Contact forces on a line: energy bounds for AAAABB with masses 1 : 2

Particles on a continuous line, at zero total momentum, have H = Σpᵢ²/2mᵢ − Σgᵢⱼ δ(xᵢ − xⱼ), with ħ = 1, masses m_A = 1 and m_B = 2, and couplings g_AA = −1, g_AB = 3 and g_BB = 0. Like particles are bosons. Bound the bottom E of the spectrum of AAAABB, and test its stability.

Bounds given as decimals are rounded outwards (lower ones down, upper ones up), and decimal values of ε down. Percentages come from the printed numbers.

Pairs. If the kinetic energy is shared out as Σaᵢⱼpᵢⱼ², with pᵢⱼ conjugate to xᵢ − xⱼ, each attractive pair contributes at least −g²/4a. With μ the reduced mass, the naive a = 1/(10μ) drops the pairs' overall motion, and Hall and Post's a = (mᵢ + mⱼ)/(2μΣm) does not. Their optimized version also mixes spectators' momenta into each pᵢⱼ (particles are numbered alphabetically). Percentages are gaps to the best upper bound, relative to its size.
The attractive pairs AB get a = 3/20 and E ≥ 8 × (−15) = −120 (400%), or a = 9/32 and E ≥ 8 × (−8) = −64 (167%). With p₁₅ = (p₁ − p₅)/2 − (53/222)(p₂ + p₃ + p₄) − (29/222)p₆, the shares can be a = 0.4578, rounded down, and E ≥ −39.32 (64%).

Orderings. Cut space into the orderings of the particles, and split each contact's g into shares y and y′ for the two orderings that meet there. In one ordering, give the particles numbers u that step up by y from left to right. Completing the squares |∂ᵢΨ + 2mᵢuᵢΨ|², with Σmu shifted to 0, absorbs those shares and leaves the energy ε = −2[Σmu² − (Σmu)²/Σm], so E ≥ min ε. One choice is y = g/2. Another is Barta's, 2mᵢuᵢ = −∂ᵢ ln ψ for ψ = exp(−Σκᵢⱼ|xᵢ − xⱼ|) with κ = μg, and then ε is ψ's local energy. Mirror images are counted together.
Here κ = −1/2 (AA), 2 (AB) and 0 (BB).
ordering | ε for y = g/2 | 2mu from ψ | its ε
AAAABB | −19/4 | −5/2, −7/2, −9/2, −11/2, 8, 8 | −133/2
AAABAB | −679/16 | −5/2, −7/2, −9/2, 4, −3/2, 8 | −81/2
AAABBA | −175/16 | −5/2, −7/2, −9/2, 4, 4, 5/2 | −61/2
AABAAB | −127/4 | −5/2, −7/2, 0, −1/2, −3/2, 8 | −53/2
AABABA | −1039/16 | −5/2, −7/2, 0, −1/2, 4, 5/2 | −33/2
AABBAA | −13 | −5/2, −7/2, 0, 0, 7/2, 5/2 | −37/2
ABAAAB | −319/16 | −5/2, −4, 1/2, −1/2, −3/2, 8 | −49/2
ABAABA | −43 | −5/2, −4, 1/2, −1/2, 4, 5/2 | −29/2
BAAAAB | −7 | −8, 3/2, 1/2, −1/2, −3/2, 8 | −69/2
Halving is limited by AABABA, where u = (0, −1/2, 1, 5/2, 4, 11/2) and E ≥ −2[283/4 − (35/2)²/8] = −1039/16 (170%). Barta's choice is limited by AAAABB, and gives E ≥ −133/2 (177%).

Best shares. Maximizing min ε, with y + y′ ≥ g at each contact, is a convex problem, whose solution is rounded here. The last column compares its multipliers with the orderings' probabilities in the best one-term trial state, each rounded so that they add up to 1.
ordering | y | ε | probability
AAAABB | −0.5, −0.5, −0.5, 3.13, 0 | −25.16 | 0.082 / 0.037
AAABAB | −0.5, −0.5, 2.13, −0.13, 1.63 | −24.96 | 0.107 / 0.072
AAABBA | −0.5, −0.5, 2.6, 0, 1.37 | −25.14 | 0.189 / 0.175
AABAAB | −0.5, 1.3, 0.87, −0.5, 2 | −25.16 | 0.110 / 0.103
AABABA | −0.5, 1.6, 0.4, 1, 1 | −25.12 | 0.203 / 0.250
AABBAA | −0.5, 2, 0, 2, −0.5 | −25.00 | 0.119 / 0.141
ABAAAB | 0.57, 1.7, −0.5, −0.5, 2.25 | −25.17 | 0.086 / 0.092
ABAABA | 0.75, 1.4, −0.5, 1.4, 0.75 | −25.27 | 0.083 / 0.111
BAAAAB | 2.43, −0.5, −0.5, −0.5, 2.43 | −25.08 | 0.021 / 0.019
So E ≥ −25.27, and with six decimals in y, E ≥ −25.12 (4.6%, 0.09 s).

Upper bounds. The state exp(−Σ c × gap between neighbours) is continuous if each rate c depends only on the two groups that the gap separates, and an ordering then has weight Π1/c, as does its mirror image.
Barta's ψ has c = 5/2 (A|AAABB), 8 (B|AAAAB), 6 (AA|AABB), 13/2 (AB|AAAB), 16 (BB|AAAA), 21/2 (AAA|ABB) and 6 (AAB|AAB), and the weighted mean of its ε gives E ≤ −22.92. Rates (3.1, 7.5, 6.4, 7.2, 14, 10, 7) give −23.79, and a sum of six such terms gives −24.01 (4.4 s).

Result. The same method bounds the fragments, whose energies are the break-up thresholds. For the whole cluster, −25.12 ≤ E ≤ −24.01. The thresholds obey E(AAABB) ≥ −19.88, E(AABB) + E(AA) ≥ −13.74, E(AAB) + E(AAB) ≥ −10.68 and E(AAAB) + E(AB) ≥ −10.12, and the rest are no lower than the last, so AAAABB is stable by at least 4.1.